Critical couplings of the tail 1/r⁸ with interior 3, from Birman–Schwinger traces

In the continuum in three dimensions, H = −∇² − g v(r) (ħ = 1, mass ½), with v(r) = 3 for r < 1 and v(r) = 1/r⁸ beyond. Bound states with ℓ = 0 appear at couplings g₁ < g₂ < …. Bound the first two from the sums Tₙ = Σⱼ gⱼ⁻ⁿ, then repeat for ℓ = 1 and for ℓ = 2.

Bounds are rounded outwards (lower ones down, upper ones up). Percentages come from the printed numbers.

At zero energy and r < 1 the radial function is f, with f″ + 2f′/r = −g v f and f(0) = 1, and for r > 1 the decaying radial function is h/r, with h″ = −g v h and h(∞) = 1. They match when the Jost function D(g) = f h + (f′h − f h′), at r = 1, vanishes. In f = Σ(−g)ⁿfₙ and h = Σ(−g)ⁿhₙ, each order multiplies by v and then turns r^p into r^(p+2)/((p + 2)(p + 3)) inside, and r^(−p) into r^(2−p)/((p − 2)(p − 1)) outside. With D = Σ(−g)ⁿdₙ:

f₁ = r²/2 and h₁ = 1/(42r⁶), so at r = 1, f₁ = 1/2, f₁′ = 1, h₁′ = −1/7
d₁ = 3/2 + 1/6 = 5/3 ≈ 1.666667
f₂ = 3r⁴/40 and h₂ = 1/(6552r¹²), so at r = 1, f₂ = 3/40, f₂′ = 3/10, h₂′ = −1/546
d₂ = 3/8 + 3/28 + 1/504 = 61/126 ≈ 0.4841270
f₃ = 3r⁶/560 and h₃ = 1/(2240784r¹⁸), so at r = 1, f₃ = 3/560, f₃′ = 9/280, h₃′ = −1/124488
d₃ = 3/80 + 11/560 + 5/4368 + 1/117936 = 4297/73710 ≈ 0.05829602
d₄ = 454847/117641160, d₅ = 110627/678699000

Decimals are shown rounded, and later steps use unrounded values. D is the determinant Π(1 − g/gⱼ) of a positive kernel, so T₁ = d₁, T₂ = d₁T₁ − 2d₂, and so on by Newton's identities:

T₂ = 25/9 − 61/63 = 38/21 ≈ 1.809524
T₃ = 190/63 − 305/378 + 4297/24570 = 3254/1365 ≈ 2.383883
T₄ = 3254/819 − 1159/1323 + 4297/44226 − 454847/29410290 = 82442/25935 ≈ 3.178793
T₅ ≈ 4.243746

Positivity means Tₙ^(−1/n) < g₁ < Tₙ₋₁/Tₙ. By Bonferroni's inequalities, the first zero of D cut off at order n is a lower bound for odd n and an upper one for even n. A validated node count gives 0.748947974 < g₁ < 0.748947975, and brackets give each printed bound's relative error, from the middle of that interval.

n | Tₙ^(−1/n) | Tₙ₋₁/Tₙ | zero at order n
1 | 0.600 (20%) | none | 0.600 (20%)
2 | 0.7433 (0.75%) | 0.922 (23%) | 0.775 (3.5%)
3 | 0.74858 (0.049%) | 0.760 (1.5%) | 0.7478 (0.15%)
4 | 0.748918 (0.0040%) | 0.74994 (0.13%) | 0.748985 (0.0049%)
5 | 0.7489453 (0.00036%) | 0.74906 (0.015%) | 0.74894717 (0.00011%)

Four traces also define a 2×2 Ritz problem, (T₁ − gT₂)(T₃ − gT₄) = (T₂ − gT₃)², or g² − 14.22296g + 650975/64472 = 0. Its roots G₁ ≈ 0.749395 and G₂ ≈ 13.474 give g₁ ≤ 0.74940, 2.2 times closer than T₃/T₄, and g₂ ≤ 13.48. Taking G₂⁻⁴ ≈ 0.0000303 out of T₄ raises that trace's bound from 0.7489182 to g₁ ≥ 0.7489200, which removes 6.0% of its error. Taking G₁⁻² ≈ 1.78065 out of T₂ gives g₂ ≥ 5.88, which is 12% below the node count's g₂ ≈ 6.7059.

For ℓ = 1, the divisors are (p + 2)(p + 5) and (p − 2)(p + 1), and D = f h + (f′h − f h′)/3:
f₁ = 3r²/10 and h₁ = 1/(54r⁶), so at r = 1, f₁ = 3/10, f₁′ = 3/5, h₁′ = −1/9
d₁ = 1/2 + 1/18 = 5/9 ≈ 0.5555556
f₂ = 9r⁴/280 and h₂ = 1/(9720r¹²), so at r = 1, f₂ = 9/280, f₂′ = 9/70, h₂′ = −1/810
d₂ = 3/40 + 11/540 + 1/1944 = 233/2430 ≈ 0.09588477
f₃ = r⁶/560 and h₃ = 1/(3674160r¹⁸), so at r = 1, f₃ = 1/560, f₃′ = 3/280, h₃′ = −1/204120
d₃ = 3/560 + 13/5040 + 17/97200 + 1/524880 = 18631/2296350 ≈ 0.008113310
d₄ = 6781/16533720
T₂ = 25/81 − 233/1215 = 142/1215 ≈ 0.1168724
T₃ = 142/2187 − 233/4374 + 18631/765450 = 13778/382725 ≈ 0.03599974
T₄ = 13778/688905 − 16543/1476225 + 18631/4133430 − 6781/4133430 = 120494/10333575 ≈ 0.01166044
Then g² − 33.99045g + 94.91712 = 0, so 3.0432 ≤ g₁ ≤ 3.070 and, from T₂, 9.6 ≤ g₂ ≤ 31.0.

For ℓ = 2, the divisors are (p + 2)(p + 7) and (p − 2)(p + 3), and D = f h + (f′h − f h′)/5:
f₁ = 3r²/14 and h₁ = 1/(66r⁶), so at r = 1, f₁ = 3/14, f₁′ = 3/7, h₁′ = −1/11
d₁ = 3/10 + 1/30 = 1/3 ≈ 0.3333333
f₂ = r⁴/56 and h₂ = 1/(13464r¹²), so at r = 1, f₂ = 1/56, f₂′ = 1/14, h₂′ = −1/1122
d₂ = 9/280 + 13/1540 + 1/3960 = 283/6930 ≈ 0.04083694
f₃ = r⁶/1232 and h₃ = 1/(5574096r¹⁸), so at r = 1, f₃ = 1/1232, f₃′ = 3/616, h₃′ = −1/309672
d₃ = 1/560 + 1/1232 + 19/314160 + 1/1211760 = 2819/1060290 ≈ 0.002658707
d₄ = 349121/3219040440
T₂ = 1/9 − 283/3465 = 34/1155 ≈ 0.02943723
T₃ = 34/3465 − 283/20790 + 2819/353430 = 82/19635 ≈ 0.004176216
T₄ = 82/58905 − 4811/4002075 + 2819/3180870 − 349121/804760110 = 111686/173867925 ≈ 0.0006423611
Then g² − 62.09116g + 357.8499 = 0, so 6.281 ≤ g₁ ≤ 6.43 and, from T₂, 13.8 ≤ g₂ ≤ 55.7.

In these two cases node counts give g₁ ≈ 3.0463 and 6.3038, and g₂ ≈ 12.127 and 18.554, so g₂/g₁ goes from 8.95 to 3.98 and 2.94. Bargmann's 1/T₁ now falls short of g₁ by 41% and 52%, and T₂^(−1/2) by 4.0% and 7.5%. These intervals don't order the second ℓ = 0 level and the first ℓ = 2 level, which the node count puts at g ≈ 6.7059 and 6.3038.